Is there a gap in a qubit chain with the moves 0011 ↔ 0101 ↔ 1100 and 1101 ↔ 1110?

Each site of an infinite chain has the states |0⟩, |1⟩, and H = Σhᵢ, where hᵢ acts on 4 consecutive sites as 3P₁ + P₂ + (1/2)P₃, with orthogonal projectors on
P₁: |0011⟩ − |0101⟩ − |1100⟩
P₂: 2|1101⟩ − 3|1110⟩
P₃: the span of |1000⟩, |1001⟩, |1011⟩
Bound Δ, the infimum of the positive spectrum over all finite defects and domain walls between zero-energy states.

All bounds are rounded outwards (lower ones down, upper ones up). The percentage width comes from the printed bounds, as does the percentage after “at least”, which is rounded down.

The moves conserve the count N(1). Up to period 3, the repeating patterns on which no term acts are 0 and 1.

Upper bounds. H maps a finite defect in such patterns only to other shapes and positions of it, and any positive level among these is at least Δ (z is the Bloch phase per step, tried at ±1). A search of hundreds of defects for low levels gave these examples:
- …111 0 111… only hops, in steps of 1. On it 26H = 39 − 12z − 12z⁻¹. At z = 1 this is 15/26.
- …000 1 000… cannot move. On it H = 1/2.
- …000 10100010 111… reaches more than 1000 shapes. Keeping 3, 10, 40, 200, 1000 of them, always adding the narrowest neighbour (widths up to 8, 8, 8, 9, 12), and minimizing ⟨H²⟩/⟨H⟩, which ignores zero modes, gives Δ ≤ 3.01, 0.256, 0.200, 0.1896, 0.1874.

On 5 sites, h₁+h₂ splits the strings on which it acts into connected classes. Those with the lowest nonzero levels are:
00110 01010 11000: [[2,−2,−2], [−2,2,2], [−2,2,3]]/2, characteristic polynomial x(2x² − 7x + 2), eigenvalues 0, (7 − √33)/4, (7 + √33)/4
00111 01011 11001: [[2,−2,−2], [−2,3,2], [−2,2,3]]/2, characteristic polynomial (2x − 1)(2x² − 7x + 1), eigenvalues (7 − √41)/4, 1/2, (7 + √41)/4
01000 (and 6 more with this spectrum): 1/2
01101 01110: [[4,−6], [−6,9]]/13, eigenvalues 0, 1
10011 10101 11010 11100: [[39,−26,0,−26], [−26,26,0,26], [0,0,8,−12], [−26,26,−12,44]]/26, characteristic polynomial x(26x³ − 117x² + 99x − 17), eigenvalues 0, 0.232, 0.816, 3.45
11011 11101 11110: [[21,−12,0], [−12,26,−12], [0,−12,18]]/26, characteristic polynomial 338x³ − 845x² + 552x − 81, eigenvalues 0.207, 0.752, 1.54

On 7 sites, h₁+h₂+h₃+h₄ has these lowest classes:
0000111 0001011 0011001 0101001 1100001: [[2,−2,−2,0,0], [−2,3,2,0,0], [−2,2,5,−2,−2], [0,0,−2,3,2], [0,0,−2,2,3]]/2, characteristic polynomial (2x − 1)²(4x³ − 28x² + 47x − 7), eigenvalues 0.165, 1/2 (×2), 2.39, 4.45
the 18 strings connected to 0001101: eigenvalues 0.0648, 0.114, 0.184, 0.321, …
the 32 strings connected to 0001111: eigenvalues 0.147, 0.185, 0.257, 0.291, …
the 14 strings connected to 0011111: eigenvalues 0.170, 0.341, 0.453, 1/2, …
0110111 0111011 0111101 0111110: [[21,−12,0,0], [−12,39,−12,0], [0,−12,26,−12], [0,0,−12,18]]/26, characteristic polynomial 676x⁴ − 2704x³ + 3495x² − 1674x + 243, eigenvalues 0.259, 0.598, 1.19, 1.96
1000011 1000101 1001100 1010100 1101000 1110000: [[39,−26,−26,0,0,0], [−26,39,26,0,0,0], [−26,26,65,−26,0,−26], [0,0,−26,26,0,26], [0,0,0,0,21,−12], [0,0,−26,26,−12,57]]/26, characteristic polynomial (2x − 1)²(104x⁴ − 884x³ + 2242x² − 1763x + 273), eigenvalues 0.203, 1/2 (×2), 1.06, 2.68, …

Lower bounds. Let εₘ be the least nonzero level of m consecutive terms with open ends. Terms more than 3 apart commute, so their products are ≥ 0, and ‖h‖ ≤ 3. Squaring the block and adding its translates, as Knabe did, then gives Δ ≥ (mεₘ − 3² × 3)/(m − 3), which no length below makes positive. More flexibly, a semidefinite program makes Σᵢⱼhᵢhⱼ/(m − |i − j|) − γΣhᵢ/m + Y⊗1 − 1⊗Y ≥ 0 on the block, where Y acts on the excited states of m − 1 terms, within each class of strings that they connect. Over all translates Y cancels and only distant products are missing, so H² ≥ γH and Δ ≥ γ.
m | largest matrix | εₘ ≥ | in the class of | unknowns in Y | γ | seconds
4 | 32 | 0.0648 | 0001101 | 162 | 0.122 | 0.2
5 | 64 | 0.0757 | 00001101 | 918 | 0.175 | 0.7
6 | 126 | 0.0795 | 000001101 | 4599 | 0.1835 | 19
7 | 252 | 0.0800 | 0000001101 | – | not run | 0.1

What mattered at m = 5. Each version of that inequality is limited by a worst block state (uncertified), whose products at distance 0, 1, … add up to about the best γ, in units of its energy. With Y = 0 it has 2, 23, 23, 26, 26% of its energy on successive terms, whereas Y forces equal shares.
version | % of its energy in the leading parts of h | products by distance | γ
Y = 0 | P₁: 60, P₃: 36, P₂: 4 | 2.016, −0.938, −0.397, −1.426, 0.044 | none
no products beyond distance 3 | P₃: 81, P₁: 18, P₂: 1 | 0.955, −0.603, −0.230, 0.038 | 0.159
full | P₃: 82, P₁: 17, P₂: 1 | 0.928, −0.597, −0.208, 0.044, 0.008 | 0.175

So 0.1835 ≤ Δ ≤ 0.1874, a width of 2.1% of the upper bound. The level ε₇ ≤ 0.0801, with <1, 1, 3, 10, 41, 35, 10% of its energy on successive terms, lies at least 56% below Δ: the ends put it inside the bulk gap.